Free energy of the hard-core lattice gas on the kagome lattice with two types of bond

The infinite kagome lattice has sites A, B and C in each cell (x,y). With a bare letter meaning cell 0, the bonds of type 1 are the translates of A–B, A–B(−1,0), A–C, A–C(0,−1) and B–C; those of type 2 are the translates of B–C(1,−1). Each site holds n = 0 or 1 particles. The Boltzmann weight has a factor (1 − nᵢnⱼ) for each bond of type 1, (1/8)^(nᵢnⱼ) for each bond of type 2 and (2/3)^nᵢ for each site. Z sums these weights on a box of N sites with free boundaries. Bound p = lim (ln Z)/N, which is −βf per site.

Bounds are rounded outwards (lower ones down, upper ones up). Gaps and percentages come from the printed numbers.

Give the states 0, 1 independent probabilities (1, 0) on A and B; (3/5, 2/5) on C, which breaks no exclusion. By Gibbs–Bogoliubov, p is at least any state's entropy plus its mean log weight, here 0.2243 + (2/15) ln(2/3), so p ≥ 0.1702.

Order the sites by y, then x, then letter, and write the weight as a product of one factor W per site, which depends on that site and on a few earlier ones, its shield. Summing over the last site turns its W into a number R(shield), and so on backwards, so each site multiplies Z by between min R and max R. Moving a positive factor from some sites in one W to their translates in another leaves p unchanged, and can make R more even. Each site is numbered 0, and its shield 1, 2, … is the first k of its list.
A: B(−1,0), C(0,−1), C(1,−1), C(−1,0), C(2,−1), C(−2,0), C(3,−1), C(−3,0), C(4,−1), C(−4,0)
B: A, C(1,−1), C(2,−1), C(−1,0), C(3,−1), C(−2,0), C(4,−1), C(−3,0), C(5,−1), C(−4,0)
C: B, A, C(−1,0), C(2,−1), C(−2,0), C(1,−1), C(3,−1), C(−3,0), C(4,−1), C(−4,0)
States that break an exclusion within the shield cannot occur, and are left out.

With nothing moved, only the sites that interact with site 0 matter.
A: W = (1 − n₀n₁)(1 − n₀n₂) · (2/3)^n₀, so R(00) = 1 + 2/3 = 5/3, R(01) = R(10) = R(11) = 1.
B: W = (1 − n₀n₁) · (1/8)^(n₀n₂) · (2/3)^n₀, so R(00) = 1 + 2/3 = 5/3, R(01) = 1 + 1/12 = 13/12, R(10) = R(11) = 1.
C: With the exclusion already obeyed on 1–2, W = (1 − n₀n₁)(1 − n₀n₂) · (2/3)^n₀, so R(00) = 1 + 2/3 = 5/3, R(01) = R(10) = 1.
Hence 1 × 1 × 1 ≤ e^(3p) ≤ 5/3 × 5/3 × 5/3, and 0.000 ≤ p ≤ 0.511.

At k = 2, move factors from 1 of A to 0 of B; 2 of A to 0 of C; 1 of B to 0 of A; 2 of B to 0 of C; 2 of C to 0 of A; 1 of C to 0 of B and 1,2 of A to 0,2 of B.
A: W = (1 − n₀n₁)(1 − n₀n₂) · (2/3)^n₀ · (25/18)^(n₁ − n₁n₂ + n₂) · (16/19)^n₀ · (7/10)^n₀, so R(00) = 1 + 112/285 = 397/285, R(01) = R(10) = R(11) = 25/18.
B: W = (1 − n₀n₁) · (1/8)^(n₀n₂) · (2/3)^n₀ · (18/25)^(n₀ − n₀n₂) · (19/16)^n₁ · (9/8)^n₂ · (7/10)^n₀, so R(00) = 1 + 42/125 = 167/125, R(01) = 9/8 + 21/320 = 381/320, R(10) = 19/16, R(11) = 171/128.
C: With the exclusion already obeyed on 1–2, W = (1 − n₀n₁)(1 − n₀n₂) · (2/3)^n₀ · (18/25)^n₀ · (8/9)^n₀ · (10/7)^(n₁ + n₂), so R(00) = 1 + 32/75 = 107/75, R(01) = R(10) = 10/7.
Hence 25/18 × 19/16 × 107/75 ≤ e^(3p) ≤ 397/285 × 167/125 × 10/7, and 0.285 ≤ p ≤ 0.326.

Next, arbitrary moved factors are optimized for each side separately, the lower one by a local search. The upper bound is then the Markov entropy decomposition, which replaces the entropy per site by that of a site given its shield. Gaps are relative to Δ ≈ 0.314, the midpoint of the best bounds.
k | shield states | p ≥ | p ≤ | gap/Δ | time
2 | 11 | 0.311 | 0.326 | 4.8% | 0.1 s
3 | 22 | 0.3134 | 0.3151 | 0.54% | 0.1 s
4 | 40 | 0.31364 | 0.31461 | 0.31% | 0.1 s
5 | 80 | 0.31377 | 0.31406 | 0.092% | 0.1 s
6 | 160 | 0.313929 | 0.313983 | 0.017% | 0.2 s
7 | 320 | 0.313936 | 0.313950 | 0.0045% | 0.3 s
8 | 640 | 0.3139447 | 0.3139481 | 0.0011% | 0.8 s
9 | 1,280 | 0.31394535 | 0.31394614 | 0.00025% | 4 s
10 | 2,560 | 0.31394581 | 0.31394603 | 7.0×10⁻⁵% | 36 s

Adding C(1,−1) for A, C(2,−1) for B and C(−1,0) for C at k = 3 divides the gap by 8.8, while adding C(−1,0) for A, C(−1,0) for B and C(2,−1) for C at k = 4 removes 43% of it. The Bethe approximation, 0.3216, lies 2.4% of Δ above the best upper bound. At k = 7, the upper bound is 0.511 with nothing moved, 0.3465 with one-site factors, 0.314183 with pairs, 0.313953 with triples and 0.313950 with four-site factors, as with all factors.

The local distribution that attains the k = 10 upper bound has, uncertified, ⟨nᵢnⱼ⟩ = 0.008 on type 2 and ⟨nᵢ⟩ = 0.180, against 0 and 0.133 in the product state. With the weight (2/3)^(nᵢ) changed to w^(nᵢ), the bounds on p are these.
w | product state ≥ | k = 7 ≥ | k = 7 ≤
1/3 | 0.095 | 0.2038147 | 0.2038160
1/2 | 0.135 | 0.2646068 | 0.2646121
3/5 | 0.156 | 0.2952825 | 0.2952920
2/3 | 0.170 | 0.313936 | 0.313950
3/4 | 0.186 | 0.335581 | 0.335600
4/5 | 0.195 | 0.347789 | 0.347812
7/8 | 0.209 | 0.365144 | 0.365173